Ground state of 5 logarithmic charges on the real line beside 1 fixed charge

5 classical unit charges move on the real line, with the pair energy −ln|x − x′|. Each also has the energy U(x) = x²/2 − x − ln|x|, from a displaced harmonic trap and a charge 1 fixed at 0. Find the lowest energy E₀, and how many charges lie on each side of 0.

Bounds, including the cost of any other n, are rounded outwards (lower ones down, upper ones up). Gaps come from the printed bounds.

With the order fixed, and the number n of charges left of 0, every term is convex, so the energy lies above its tangent plane and a stationary point is that sector's minimum. Following Stieltjes, let y = Π(x − x_i). The force on x_i from the other mobile charges is y″/(2y′), and must equal U′ = x − 1 − 1/x. So xy″ + (−2x² + 2x + 2)y′ vanishes at all 5 zeros of y, and is a multiple of y. The leading power fixes the factor as −10x + λ, with λ still free.

Moving −10xy to the left leaves a tridiagonal eigenvalue problem for λ:
1 ↦ 10x
x ↦ 8x² + 2x + 2
x² ↦ 6x³ + 4x² + 6x
x³ ↦ 4x⁴ + 6x³ + 12x²
x⁴ ↦ 2x⁵ + 8x⁴ + 20x³
x⁵ ↦ 10x⁵ + 30x⁴
The leading minors of λ minus this matrix, by the three-term recursion, are
λ
λ² − 2λ − 20
λ³ − 6λ² − 60λ + 80
λ⁴ − 12λ³ − 96λ² + 584λ + 960
λ⁵ − 20λ⁴ − 80λ³ + 1832λ² + 1088λ − 14080
λ⁶ − 30λ⁵ + 60λ⁴ + 3352λ³ − 11472λ² − 60000λ + 83200

The last has 6 real roots. Each gives a y with a different n, as isolating its zeros in interval arithmetic shows, so every sector is covered. Σx and E use the unrounded zeros.
λ | Σx | zeros | n | E, at least
−9.092 | 9.546 | 0.415, 1.074, 1.82, 2.64, 3.597 | 0 | −2.6084
−3.807 | 6.904 | −1.205, 0.724, 1.547, 2.42, 3.417 | 1 | −4.663771
1.207 | 4.396 | −1.562, −0.639, 1.204, 2.17, 3.223 | 2 | −4.3624
6.912 | 1.544 | −1.855, −0.999, −0.356, 1.795, 2.959 | 3 | −1.7197
13.598 | −1.799 | −2.126, −1.31, −0.681, −0.223, 2.54 | 4 | 3.6073
21.182 | −5.591 | −2.379, −1.591, −0.975, −0.492, −0.154 | 5 | 12.0704
Each sector attains its E, so −4.663771 ≤ E₀ ≤ −4.663770, with n = 1. Any other n costs at least 0.30 more. For n = 1, y ≈ x⁵ − 6.904x⁴ + 12.88x³ + 1.962x² − 21.23x + 11.15.

Cluster bounds, for comparison. Averaging over all subsets of m charges, E is 20/(m(m − 1)) times the mean energy of a subset in the weaker field tU, with t = (m − 1)/4. The same equation gives a subset's minimum. The last column is the gap per pair, relative to the unit coupling.
m | t | best positions | minimum | factor | lower bound | gap
2 | 1/4 | −1.061, 2.516 | −0.95175 | 10 | −9.518 | 49%
3 | 1/2 | −1.151, 1.345, 3.012 | −2.17327 | 10/3 | −7.245 | 26%
4 | 3/4 | −1.187, 0.928, 2.031, 3.262 | −3.44171 | 5/3 | −5.737 | 11%